Temple and Schur bounds for Ni₃Cr₂ as a trigonal bipyramid without equatorial bonds

Sites 1, 2, 3 are Ni²⁺ (s = 1); sites 4, 5 are Cr³⁺ (s = 3/2). H = Σ J Sᵢ·Sⱼ over 6 bonds (model values, cm⁻¹):
J = 20 on 1–5, 2–4, 2–5
J = 16 on 3–4, 3–5
J = 15 on 1–4
Bound E(S), the lowest energy of total spin S, and find the ground state's spin.

Bounds are rounded outwards (lower ones down, upper ones up), and the squared elements w and the terms of Schur's sum are rounded up. Errors and differences come from the printed numbers.

With S(…) summing spins, H is H₀ = 16 S(1,2,3)·S(4,5) plus V = −S₁·S₄ + 4 S₁·S₅ + 4 S₂·S₄ + 4 S₂·S₅. If S(1,3), S(1,2,3) and S(4,5) have spins a, b and c, H₀ has Kambe's levels ε = −8 b(b+1) − 8 c(c+1) + 8 S(S+1). Piece by piece,
  4 S₂·S(4,5) ≥ −4×1×(3 + 1) = −16
  −S₁·S₄ ≥ −1×(3/2) = −1.5
  4 S₁·S₅ ≥ −4×1×(3/2 + 1) = −10
So V ≥ −16 − 1.5 − 10 = −27.5.

By Weyl, a sector's nth level is at least its nth ε − 27.5; ρ is this bound for n = 2. Its first Kambe state has ⟨H⟩ = η ≥ E, where each bond of V adds J × projection factors × the dot product of the groups it joins. V's squared elements w to other states follow from 6j symbols, and only nonzero ones are listed. Temple gives E ≥ η − Σw/(ρ − η) if η < ρ. The Schur complement gives E ≥ L if L < ρ and Σ w/(ε − 27.5 − L) ≤ η − L.

S = 0, 7 multiplets: (a, b, c) = (2, 3, 3) at ε = −192, (1, 2, 2) at −96, (2, 2, 2) at −96, (0, 1, 1) at −32, …
  η = −192 − 1×(1/3)×(1/2)×(−12) + 4×(1/3)×(1/2)×(−12) + 4×(1/3)×(1/2)×(−12) + 4×(1/3)×(1/2)×(−12) = −214, and ρ = −123.5.
  To (1, 2, 2) at −96: w = (−1 − 4)²×21/40 = 13.125
  To (2, 2, 2) at −96: w = (−1 − 4 − 2×4 + 2×4)²×7/40 = 4.375
  Temple: E ≥ −214 − 17.5/90.5 ≥ −214.194.
  Schur: L = −214.193 works, as 13.125/90.693 + 4.375/90.693 ≤ 0.14472 + 0.04824 = 0.19296 ≤ 0.193.

S = 1, 18 multiplets: (a, b, c) = (2, 3, 3) at ε = −176, (1, 2, 3) at −128, (2, 2, 3) at −128, (2, 3, 2) at −128, …
  η = −176 − 1×(1/3)×(1/2)×(−11) + 4×(1/3)×(1/2)×(−11) + 4×(1/3)×(1/2)×(−11) + 4×(1/3)×(1/2)×(−11) = −1177/6, between −196.1667 and −196.1666, and ρ = −155.5.
  To (1, 2, 3) at −128: w = (−1 + 4)²×1/6 = 1.5
  To (2, 2, 3) at −128: w = (−1 + 4 − 2×4 − 2×4)²×1/18 < 9.389
  To (2, 3, 2) at −128: w = (−1 − 4 + 4 − 4)²×1/9 < 2.778
  To (1, 2, 2) at −80: w = (−1 − 4)²×7/15 < 11.67
  To (2, 2, 2) at −80: w = (−1 − 4 − 2×4 + 2×4)²×7/45 < 3.889
  Temple: E ≥ −196.1667 − 29.226/40.6666 ≥ −196.886.
  Schur: L = −196.674 works, as 1.5/41.174 + 9.389/41.174 + 2.778/41.174 + 11.67/89.174 + 3.889/89.174 ≤ 0.0365 + 0.2281 + 0.0675 + 0.1309 + 0.0437 = 0.5067 ≤ 0.5073.

Diagonalization certifies −214.164630 ≤ E(0) ≤ −214.164629. Errors from that upper end, relative to η − E ≈ −214 + 214.164629 = 0.164629, with Schur and Ritz keeping the lowest Kambe states exactly:
  Weyl: ≥ −219.5 (3241%)
  Temple: ≥ −214.194 (18%)
  1 state: ≥ −214.193 (17%), ≤ −214 (100%)
  3 states: ≥ −214.164688 (0.036%), ≤ −214.16423 (0.24%)
  6 states: ≥ −214.164630 (<0.01%), ≤ −214.164629 (<0.01%)
Second-order perturbation theory, −214 − 13.125/96 − 4.375/96 ≈ −214.182, is too low by 11% of η − E.

For other spins Weyl gives E(2) ≥ −171.5 from (2, 3, 3), E(3) ≥ −123.5 from (2, 3, 3), E(4) ≥ −59.5 from (2, 3, 3), and no less for the rest. So S = 0 is lowest, by between −196.674 + 214.164629 = 17.490629 and −196.1666 + 214.16463 = 17.99803 cm⁻¹.